Bounds on the spread of a π₄ hole in trans-p-coumaric acid

trans-p-Coumaric acid, C₉H₈O₃, has the SMILES OC(=O)/C=C/c1ccc(O)cc1, whose order numbers its heavy atoms. It is held planar, with these (y, z) in Å: O1 (−1.10, 4.52), C2 (−0.03, 3.67), O3 (1.12, 4.08), C4 (−0.46, 2.26), C5 (0.46, 1.28), C6 (0.23, −0.16), C7 (1.34, −1.03), C8 (1.18, −2.41), C9 (−0.11, −2.97), O10 (−0.34, −4.31), C11 (−1.23, −2.12), C12 (−1.06, −0.75), H on O1 (−0.72, 5.42), H on O10 (0.51, −4.78). The other hydrogens lie on the outer bisectors, with C–H = 1.09 Å. Ĥ is the Coulomb Hamiltonian of 8 of its 14 valence π electrons (78 electrons in all are frozen) in 8 orbitals: π₄² π₅² π₆² π₇² of Hartree–Fock (RHF) in 6-31G, and the lowest 4 of the 5 virtual π combinations closest to the STO-3G space. Its rounded integrals define a finite-basis problem, not the continuum one. Energies are in eV, with totals counted from E(RHF) = −569.826 Eh. The Fock levels are π₄ −13.08, π₅ −11.23 (28% on C5), π₆ −9.90, π₇ −8.39, π₈ 3.41 (23% on C5), π₉ 5.80 (27% on C12), π₁₀ 6.52 (25% on C2) and π₁₁ 9.49 (27% on C4). Percentages are uncertified weights of orbitals on atoms and, below, of vectors in excitations i → a of the RHF determinant (only the largest are listed).

ψ is the lowest of 1764 ¹A′ states (in Cs). An electron is suddenly removed from π₄. Bound the probability F(t) that the ion is left less than t above ψ, from k Lanczos steps on the normalized hole state. Their diagonal and off-diagonal elements a_k and b_k are fixed by its first 2k energy moments (ψ comes from an untimed, verified diagonalization). Bounds are rounded outwards. Widths are taken from the printed bounds; other table entries, intermediate steps and diagnostics use unrounded values.

The π₄ spin orbital has occupation 0.9879, and its hole spreads over 2352 ²A″ states with mean a₁ = 13.539, against Koopmans' 13.08. The variance, b₁² = 2.509², is 32% π₄ π₇ → π₈, 17% π₄ π₅ → π₈ and 10% π₄ π₅ → π₁₀. By Cantelli, F(10) ≤ 2.509²/(2.509² + 3.539²) ≈ 0.335 and F(22) ≥ 8.461²/(2.509² + 8.461²) ≈ 0.919.

With a₂ = 19.360 and b₂ = 4.279, the orthonormal polynomials at t = 16 are p₁ = 2.461/2.509 = 0.9809 and p₂ = (−3.360×0.9809 − 2.509)/4.279 = −1.3566. So a line at 16 can hold at most 1/(1 + 0.9809² + 1.3566²) < 0.264. It does so when the Lanczos matrix is extended to 3×3 with the diagonal element 16 − 4.279×0.9809/(−1.3566) ≈ 19.1, which gives the rounded weights 0.7053 at 12.2, 0.2630 at 16 and 0.0317 at 23.8. By the Chebyshev–Markov–Stieltjes inequalities, its weight below t, without and with that line, encloses the true one: F(16) is in [0.705, 0.969]. No gap is needed.

The chain goes on with (a, b) = (25.7, 8.1), (42.2, 15.0), …, and 32 steps take 110 ms. The table bounds F(t), and its last row the most that any cell of a fine partition of the energy axis can hold:
t | k = 1 | k = 2 | k = 4 | k = 8 | k = 16 | k = 32
10 | [0, 0.335] | [0, 0.109] | [0, 0.013] | [0, 0.002] | [0, 0.001] | [0, 0.001]
12 | [0, 0.727] | [0, 0.627] | [0, 0.438] | [0, 0.231] | [0, 0.020] | [0, 0.004]
13 | [0, 0.956] | [0.026, 0.922] | [0.385, 0.841] | [0.616, 0.807] | [0.764, 0.781] | [0.774, 0.777]
14 | [0.032, 1] | [0.355, 0.945] | [0.672, 0.858] | [0.734, 0.824] | [0.773, 0.785] | [0.775, 0.781]
15 | [0.252, 1] | [0.589, 0.957] | [0.737, 0.883] | [0.759, 0.853] | [0.775, 0.805] | [0.777, 0.790]
16 | [0.490, 1] | [0.705, 0.969] | [0.765, 0.921] | [0.772, 0.902] | [0.777, 0.884] | [0.780, 0.868]
18 | [0.759, 1] | [0.809, 0.992] | [0.812, 0.990] | [0.833, 0.984] | [0.871, 0.965] | [0.891, 0.940]
22 | [0.919, 1] | [0.931, 1] | [0.960, 0.999] | [0.967, 0.997] | [0.979, 0.992] | [0.983, 0.989]
any one line | ≤ 1 | ≤ 0.91 | ≤ 0.82 | ≤ 0.79 | ≤ 0.78 | ≤ 0.78

Diagonalization (uncertified) finds the main lines 0.78 at 12.33 (75% π₄ hole), 0.044 at 15.77 (24% π₆ π₇ → π₉), 0.067 at 16.45 (24% π₆ π₇ → π₉) and 0.022 at 17.68 (30% π₄ π₇ → π₈). The widest interval left, at t = 16, is 0.23 eV from the line at 15.77. By k = 32, at least 22% of the π₄ hole is provably outside its strongest line.

For each hole, the same bounds on F at a window's two ends bound the weight in it:
hole | occupation | a₁ | b₁ | k | heaviest Ritz line | window | weight in it
π₄ | 0.988 | 13.54 | 2.51 | 32 | 0.775 at 12.33 | 10 to 14 | [0.775, 0.780]
π₅ | 0.979 | 11.61 | 2.34 | 32 | 0.864 at 10.86 | 9 to 13 | [0.866, 0.869]
π₆ | 0.974 | 10.26 | 1.96 | 32 | 0.963 at 9.90 | 8 to 12 | [0.963, 0.965]
π₇ | 0.968 | 8.86 | 2.22 | 32 | 0.959 at 8.44 | 6 to 10 | [0.959, 0.960]